Quantum bond vibrations in an acyclic C₁₄H₁₆²⁺ skeleton

In a Su–Schrieffer–Heeger model without Coulomb terms, 12 π electrons in all, each of spin ½, move on 14 carbon atoms, bonded along 1–2–3–4–5–6–7–8–9–10–11–12–13–14. The one-electron matrix h has −t on each of the 13 bonds, and each t is the coordinate of its own untruncated oscillator, with the potential (t − 1)²/κ and the quantum ω. In units of an unstrained bond's hopping, κ = 0.4 and ω = 0.1. Enclose the ground energy E, counted from the free oscillators' zero-point energy.

Bounds are rounded outwards (lower ones down, upper ones up), and both terms of a bond's energy are rounded so as to lower it. The tables' gaps come from the printed numbers.

At t = 1, det(x + h) = (x − 1)(x + 1)(x² − x − 1)(x² + x − 1)(x⁴ + x³ − 4x² − 4x + 1)(x⁴ − x³ − 4x² + 4x + 1). The occupied Hückel levels are −1.956, −1.827, −1.618, −1.338, −1.000, −0.618, which before rounding give −16.715. A Lewis structure that doubles 1–2, 3–4, 5–6, 7–8, 9–10, 11–12, at t = 1.4, gives E ≤ −6·2.4 = −14.4.

At any geometry the electrons' energy is at least −tr|X| − 2μ, with X = h − μ, and tr|X| ≤ tr(A + XA⁻¹X)/2 for every matrix A > 0. That is quadratic in the t's, so H lies above a set of softened harmonic oscillators. For μ = 0 and a diagonal A, each atom adds −A/2. A bond gains −ct², with c the mean of 1/A on its two atoms, and its ground energy is −c/(1 − κc) + (ω/2)(√(1 − κc) − 1).
A = 1.8, as in McClelland's bound, gives E ≥ −14·0.9 − 13(0.7143 + 0.006) = −21.9639. Better, take A = 1.4 on the two atoms with one bond and 1.8 on the twelve atoms with two bonds:
two bonds of type 1–2: c = 40/63, 1 − κc = 47/63, energy −0.8511 − 0.0069
eleven bonds of type 2–2: c = 5/9, 1 − κc = 7/9, energy −0.7143 − 0.006
So E ≥ −(2·1.4 + 12·1.8)/2 − 2·0.858 − 11·0.7203 = −21.8393.

From above, relaxing the bonds to t = 1 + κp, with p the bond order, moves the levels to −2.44, −2.29, −2.03, −1.69, −1.28, −0.82, at an elastic cost of 2.199. From the unrounded levels, that determinant gives E ≤ −18.906, and mixing in states with one phonon and one electron–hole pair gives E ≤ −18.939 (30 ms). The unrounded levels' HOMO–LUMO gap goes from 0.409 to 0.567. The tables give upper minus lower bound relative to the upper bound's gain over Hückel, here 2.224. The choice A = |X|, with μ at the Fermi level, makes the inequality exact at one geometry. At the relaxed one its diagonal is 1.22, 1.74, 1.59, 1.65, 1.62, 1.64, 1.63, 1.63, 1.64, 1.62, 1.65, 1.59, 1.74, 1.22. The first two rows are worked above, and each later bound is a separate certificate with a full matrix A.
A | E ≥ | gap
a number | −21.9639 | 136%
by number of bonds | −21.8393 | 130%
|X| with every t ≈ 1.26 | −19.117 | 8.0%
|X| at the relaxed geometry | −19.066 | 5.7%
optimized (20 ms) | −19.060 | 5.4%

At the relaxed geometry the comparison potential touches the true one and is convex, so for classical nuclei that geometry is the global minimum (to 10⁻⁶ in energy). The optimized A leaves frequencies of 0.66, 0.67, 0.68, 0.69, 0.71, 0.74, 0.77, 0.80, 0.84, 0.85, 0.87, 0.88, 0.88 times ω. Against the determinant it loses 0.154, 3.4% of that in the potential's minimum and 96.6% in zero-point energy, while the phonon admixture gains 0.033. Uncertified:
bonds | Hückel p | relaxed t | mean t in the lower bound
1–2, 13–14 | 0.80 | 1.33 | 1.33
2–3, 12–13 | 0.56 | 1.21 | 1.21
3–4, 11–12 | 0.63 | 1.26 | 1.26
4–5, 10–11 | 0.65 | 1.26 | 1.26
5–6, 9–10 | 0.58 | 1.22 | 1.23
6–7, 8–9 | 0.69 | 1.28 | 1.27
7–8 | 0.56 | 1.21 | 1.22

one change | range of relaxed t | E ≥, relaxed A | E ≥, optimized A | E ≤ | gap
ω = 0.03 | as above | −18.954 | −18.954 | −18.916 | 1.7%
ω = 0.3 | as above | −19.384 | −19.341 | −18.992 | 15%
ω = 0.5 | as above | −19.703 | −19.600 | −19.036 | 24%
ω = 1 | as above | −20.499 | −20.190 | −19.117 | 45%
κ = 0.1 | 1.05 to 1.08 | −17.305 | −17.305 | −17.271 | 6.1%
κ = 0.2 | 1.11 to 1.16 | −17.893 | −17.891 | −17.827 | 5.8%
κ = 0.3 | 1.16 to 1.25 | −18.480 | −18.476 | −18.383 | 5.6%
κ = 1.2 | 1.55 to 2.04 | unstable | −23.738 | −23.405 | 5.0%
κ = 1.5 | 1.65 to 2.32 | unstable | −25.534 | −25.092 | 5.3%